The equation of state of the Hubbard model on the two-leg ladder

Spin-½ electrons move on an infinite one-dimensional lattice with sites A and B in each cell. Each cell's bonds, with the far end's cell offset in brackets, are of two types:
  α (legs): A–A(1), B–B(1), with t = 1
  β (rungs): A–B, with t = 0.5
Each site has three bonds.

  H = −Σ_bonds t T_ij + Σ_sites U d_i,

with T_ij = Σ_σ (c†_iσ c_jσ + h.c.), n_i = n_i↑ + n_i↓ and d_i = n_i↑ n_i↓. Here U = 6. Let e(n) be the ground-state energy per site at n electrons per site. What do bounds on it prove about the chemical potential, the charge gap at n = 1 and phase separation?

Bounds are rounded outwards (lower ones down, upper ones up), and the lines' intercepts down; a tiny safety margin can shift even round values. Percentages come from the printed numbers.

Lower bounds come from Anderson's argument. In a symmetry-averaged state equivalent terms have equal means, so one cell of H − μ Σ n_i has the same mean as any cluster operator h with the same total coefficient for each type of term. That mean is at least the lowest level of h over all particle numbers. All sites are equivalent. The coefficients are optimized on the sites A0 A1 B1 A2, and then on A0 B0 A1 B1 A2 B2 A3 B3, there with T_ij and S_i·S_j allowed on further pairs (S_i the spin at i), in 4 s a point. Sites are named by position, so B1 is site B of cell 1. Upper bounds are from matrix-product states of bond dimension up to 56. The gap between the two is given relative to the energy that the upper bound gains over uncorrelated sites, filled at random so as to minimize just the on-site terms.

At n = 1, with sites numbered from 1 as listed, the coefficients on four sites, at μ = 3, round to
  h = −2(T_12 + T_24)/2 − 0.5 T_23 + 1.89(d_1 + d_4)/2 + 10.16 d_2 − 0.05 d_3 − 0.94(n_1 + n_4)/2 − 5.08 n_2 + 0.02 n_3.
With 0, 1, 2, … electrons the lowest levels are about 0.00, −5.52, −6.87, −7.191, −7.192, −7.200, −6.88, −5.52, 0.00. The proved minimum gives e ≥ [−7.1996 + 3 × 2]/2 ≥ −0.600. A separate certificate, not shown, has less rounded coefficients, and its own minimum over all particle numbers gives −0.597.

The table's other lower bounds, including all those on 8 sites, come from separate certificates that are not shown. Unless stated otherwise, what follows uses the better lower bound in each row. Each certificate holds at every density, as a line of slope μ below e(n).
n | lower bound, 4 sites | lower bound, 8 sites | upper bound | uncorrelated sites | gap | the better bound's line
1/6 | −0.417 | −0.404 | −0.385 | 0 | 4.9% | −0.041 − 2.183n
1/4 | −0.626 | −0.585 | −0.535 | 0 | 9.3% | −0.056 − 2.117n
1/2 | −1.041 | −0.843 | −0.770 | 0 | 9.5% | −0.489 − 0.708n
3/4 | −0.975 | −0.856 | −0.742 | 0 | 15% | −1.464 + 0.81n
1 | −0.597 | −0.508 | −0.440 | 0 | 15% | −3.593 + 3.085n
7/6 | 0.117 | 0.229 | 0.333 | 1.000 | 16% | −5.399 + 4.824n
5/4 | 0.525 | 0.644 | 0.758 | 1.500 | 15% | −6.249 + 5.514n
Exactly, e(0) = 0 and e(2) = 6.

Since e is convex, its slopes on either side of n lie between those of any chords to a lower and a higher density. The best chords give:
  n = 1/6: μ ≥ (−0.404 − 0)/(1/6) ≥ −2.43 and μ ≤ (−0.535 + 0.404)/(1/12) ≤ −1.57
  n = 1/4: μ ≥ (−0.585 − 0)/0.25 ≥ −2.34 and μ ≤ (−0.770 + 0.585)/0.25 ≤ −0.74
  n = 1/2: μ ≥ (−0.843 + 0.535)/0.25 ≥ −1.24 and μ ≤ (−0.742 + 0.843)/0.25 ≤ 0.41
  n = 3/4: μ ≥ (−0.856 + 0.770)/0.25 ≥ −0.35 and μ ≤ (−0.440 + 0.856)/0.25 ≤ 1.67
  n = 1: μ ≥ (−0.508 + 0.742)/0.25 ≥ 0.93 and μ ≤ (0.333 + 0.508)/(1/6) ≤ 5.05
  n = 7/6: μ ≥ (0.229 + 0.440)/(1/6) ≥ 4.01 and μ ≤ (0.758 − 0.229)/(1/12) ≤ 6.35
  n = 5/4: μ ≥ (0.644 + 0.440)/0.25 ≥ 4.33 and μ ≤ (6 − 0.644)/0.75 ≤ 7.15
The charge gap at n = 1, the jump of the slope, is at most 5.05 − 0.93 = 4.12. Chords cannot show that it is positive.

If two densities coexist, e is linear between them. That rules out these pairs, and any that enclose them:
  1/6 and 1/2: mixed with weights 3/4 and 1/4, they have energy at least −0.514, but e(1/4) ≤ −0.535;
  1/4 and 3/4: mixed with weights 1/2 and 1/2, they have energy at least −0.721, but e(1/2) ≤ −0.770;
  1/2 and 1: mixed with weights 1/2 and 1/2, they have energy at least −0.676, but e(3/4) ≤ −0.742;
  3/4 and 7/6: mixed with weights 2/5 and 3/5, they have energy at least −0.205, but e(1) ≤ −0.440;
  7/6 and 2: mixed with weights 9/10 and 1/10, they have energy at least 0.806, but e(5/4) ≤ 0.758.

At a given μ the density minimizes e − μn. A line a + sn and a trial value Φ of e − μn then require a + (s − μ)n ≤ Φ.
  At μ = −0.5 the state with n = 1/2 reaches −0.520, so n ≥ (−0.520 + 0.056)/(−2.117 + 0.5) ≥ 0.28 and n ≤ (−0.520 + 1.464)/(0.81 + 0.5) ≤ 0.73.
  At μ = 1 the state with n = 3/4 reaches −1.492, so n ≥ (−1.492 + 0.489)/(−0.708 − 1) ≥ 0.58 and n ≤ (−1.492 + 3.593)/(3.085 − 1) ≤ 1.01.
  At μ = 2.5 the state with n = 1 reaches −2.940, so n ≥ (−2.940 + 1.464)/(0.81 − 2.5) ≥ 0.87 and n ≤ (−2.940 + 5.399)/(4.824 − 2.5) ≤ 1.06.
  At μ = 4 the state with n = 1 reaches −4.440, so n ≥ (−4.440 + 1.464)/(0.81 − 4) ≥ 0.93 and n ≤ (−4.440 + 5.399)/(4.824 − 4) ≤ 1.17.